Gap of a valence-bond solid of spins 5/2, 3/2 and 3

An infinite chain repeats the sites A, B, C, of spins 5/2, 3/2, 3. H = Σhᵢ has P(4) on AB, P(7/2) + P(9/2) on BC and 3P(5/2) + 3P(7/2) + 3P(9/2) + 3P(11/2) on CA, where P(J) projects two neighbours on total spin J. Bound the bulk gap Δ.

All bounds are rounded outwards (lower ones down, upper ones up). The percentage width comes from the printed bounds, as does the percentage after “at least”, which is rounded down.

The ground state Ω has n = 1, 2, 4 spin-½ singlets on AB, BC, CA, which caps J at 3, 5/2, 3/2, and is unique by the AKLT argument. With x = Sᵢ·Sᵢ₊₁:
AB: J = 1, 2, 3, 4 has x = −21/4, −13/4, −1/4, 15/4, so h = (4x + 21)(4x + 13)(4x + 1)/16128
BC: J = 3/2, 5/2, 7/2, 9/2 has x = −6, −7/2, 0, 9/2, so h = −(x + 6)(2x + 7)(x − 6)/252
CA: J = 1/2, 3/2, 5/2, 7/2, 9/2, 11/2 has x = −10, −17/2, −6, −5/2, 2, 15/2, so h = −(x + 10)(2x + 17)(2x³ − 17x² + 21x − 90)/8400

Upper bounds. The single mode ΣuᵢSᵢᶻΩ is orthogonal to Ω. Sᵢᶻ raises a bond's total spin J by at most 1, so the bond costs K|uᵢ − uᵢ₊₁|², with K the product of the top J's probability, the mean squared matrix element and the first penalty. Correlations are ⟨SᵢᶻSⱼᶻ⟩ = (Sᵢ+1)(Sⱼ+1)/3 times −n/(n+2) for each bond between.
bond | J: probability | squared element | K | −n/(n+2)
AB | 1: 3/10, 2: 7/18, 3: 14/45 | 3 → 4: 45/112 | 1/8 | −1/3
BC | 3/2: 3/5, 5/2: 2/5 | 5/2 → 7/2: 5/7 | 2/7 | −1/2
CA | 1/2: 5/9, 3/2: 4/9 | 3/2 → 5/2: 9/5 | 12/5 | −2/3
For uᵢ = (−1)ⁱ a cell has energy 787/70 and squared norm 355/12, so Δ ≤ 0.381. Multiplying uᵢ by 1, 5, 0 on A, B, C changes these to 983/70 and 841/12, so Δ ≤ 0.201. Optimizing a plane wave that alters Ω's matrix-product tensors on 1, 2, 3 sites (21, 93, 610 parameters, 2 s) gives Δ ≤ 0.200, 0.166, 0.161 at a phase per cell of π. On 2 sites, waves with Sᶻ = 0, 1, 2 give 0.166, 0.166, 0.449.

On three sites the penalized spins of the two bonds overlap by 6j symbols. The lowest sectors of h₁ + h₂ with several states in which both bonds can be penalized:
sites | total spin | bond spins | overlaps | least nonzero level
ABC | 2 | 4 × 7/2,9/2 | [[5√3/42,√6/84]] | (E − 1)(392E² − 784E + 375) = 0, E = (28 − √34)/28
ABC | 3 | 4 × 7/2,9/2 | [[√66/21,√15/42]] | (E − 1)(196E² − 392E + 165) = 0, E = (14 − √31)/14
ABC | 4 | 4 × 7/2,9/2 | [[5√6/21,5√3/42]] | (E − 1)(196E² − 392E + 121) = 0, E = (14 − 5√3)/14
ABC | 5 | 4 × 7/2,9/2 | [[5√39/42,5√42/84]] | (E − 1)(392E² − 784E + 117) = 0, E = (28 − 5√22)/28
BCA | 1 | 7/2 × 5/2 | [[√7/7]] | 7E² − 28E + 18 = 0, E = (14 − √70)/7
BCA | 2 | 7/2,9/2 × 5/2,7/2 | [[19√15/105,4√3/21], [√30/21,√6/42]] | 490E⁴ − 3920E³ + 9793E² − 7812E + 1458 = 0, E = 0.2665
BCA | 3 | 7/2,9/2 × 5/2,7/2,9/2 | [[√6/6,2/3,√110/42], [√165/21,√110/42,1/21]] | (E − 3)(E − 4)(98E² − 392E + 261) = 0, E = (28 − √262)/14
BCA | 4 | 7/2,9/2 × 5/2,7/2,9/2,11/2 | [[−5√22/42,2√33/21,13√462/462,4√77/231], [5√11/21,√66/14,√231/77,1/√1386]] | 3
BCA | 5 | 7/2,9/2 × 7/2,9/2,11/2 | [[−4√7/21,19√77/231,√(52/231)], [√26/6,√286/33,1/√66]] | 3
CAB | 1 | 5/2 × 4 | [[√7/14]] | 28E² − 112E + 81 = 0, E = (28 − √217)/14
CAB | 2 | 5/2,7/2 × 4 | [[3√5/14], [1/7]] | (E − 3)(4E² − 16E + 9) = 0, E = (4 − √7)/2
CAB | 3 | 5/2,7/2,9/2 × 4 | [[3√11/14], [√66/21], [√15/42]] | (E − 3)²(98E² − 392E + 99) = 0, E = (28 − √586)/14
CAB | 4 | 5/2,7/2,9/2,11/2 × 4 | [[5√33/42], [√22/7], [5√77/154], [1/√462]] | 3
CAB | 5 | 7/2,9/2,11/2 × 4 | [[√273/21], [5√3003/462], [3√77/154]] | 3
CAB | 6 | 9/2,11/2 × 4 | [[√385/22], [3√11/22]] | 3
Over all sectors, listed or not, the nonzero levels are at least 0.1624 on ABC; 0.2664 on BCA; 0.2708 on CAB. As H² ≥ Σ(hᵢ + hᵢ₊₁)² − Σhᵢ², and h² is at most its largest weight times h, H² ≥ γH holds with γ, set by CA, equal to 0.2664 + 0.2708 − 3, which is not positive.

Lower bounds. Let εₘ be the least nonzero level of m consecutive terms with open ends. Terms more than 1 apart commute, so their products are ≥ 0, and ‖h‖ ≤ 3. Squaring the block and adding its translates, as Knabe did, then gives Δ ≥ (mεₘ − 3)/(m − 1), which no length below makes positive. More flexibly, a semidefinite program makes Σᵢⱼhᵢhⱼ/(m − |i − j|) − γΣhᵢ/m + Y⊗1 − 1⊗Y ≥ 0 on the block, where Y acts on the excited states of m − 1 terms, within each total spin. Over all translates Y cancels and only distant products are missing, so H² ≥ γH and Δ ≥ γ.
m | largest matrix | εₘ ≥ | its total spin and sites | unknowns in Y | γ | seconds
2 | 4 | 0.1624 | 5, ABC | 7 | fails (≈ −0.86) | 0.06
3 | 21 | 0.1906 | 2, CABC | 113 | fails (≈ −0.0032) | 0.3
4 | 104 | 0.1810 | 4, ABCAB | 2411 | 0.141 | 7
5 | 390 | 0.1831 | 1, ABCABC | – | not run | 1

What mattered at m = 4. Each version of that inequality is limited by a worst block state (uncertified), whose products at distance 0, 1, … add up to about the best γ, in units of its energy. With Y = 0 it has 7, 31, 49, 13% of its energy on successive terms, whereas Y forces equal shares, on average over where the block starts.
version | % of its energy in the leading parts of h | products by distance | γ
Y = 0 | BC(7/2): 45, AB(4): 31, CA(5/2): 18, BC(9/2): 4, the rest: 2 | 1.405, −1.658, 0.130, 0.002 | none
no products beyond distance 1 | BC(7/2): 37, AB(4): 36, CA(5/2): 20, BC(9/2): 4, the rest: 3 | 1.462, −1.645 | none
full | BC(7/2): 43, AB(4): 38, CA(5/2): 15, BC(9/2): 2, the rest: 2 | 1.340, −1.359, 0.154, 0.006 | 0.141

So 0.141 ≤ Δ ≤ 0.161, a width of 12% of the upper bound. The bound from the best explicit u above is too high by at least 24%.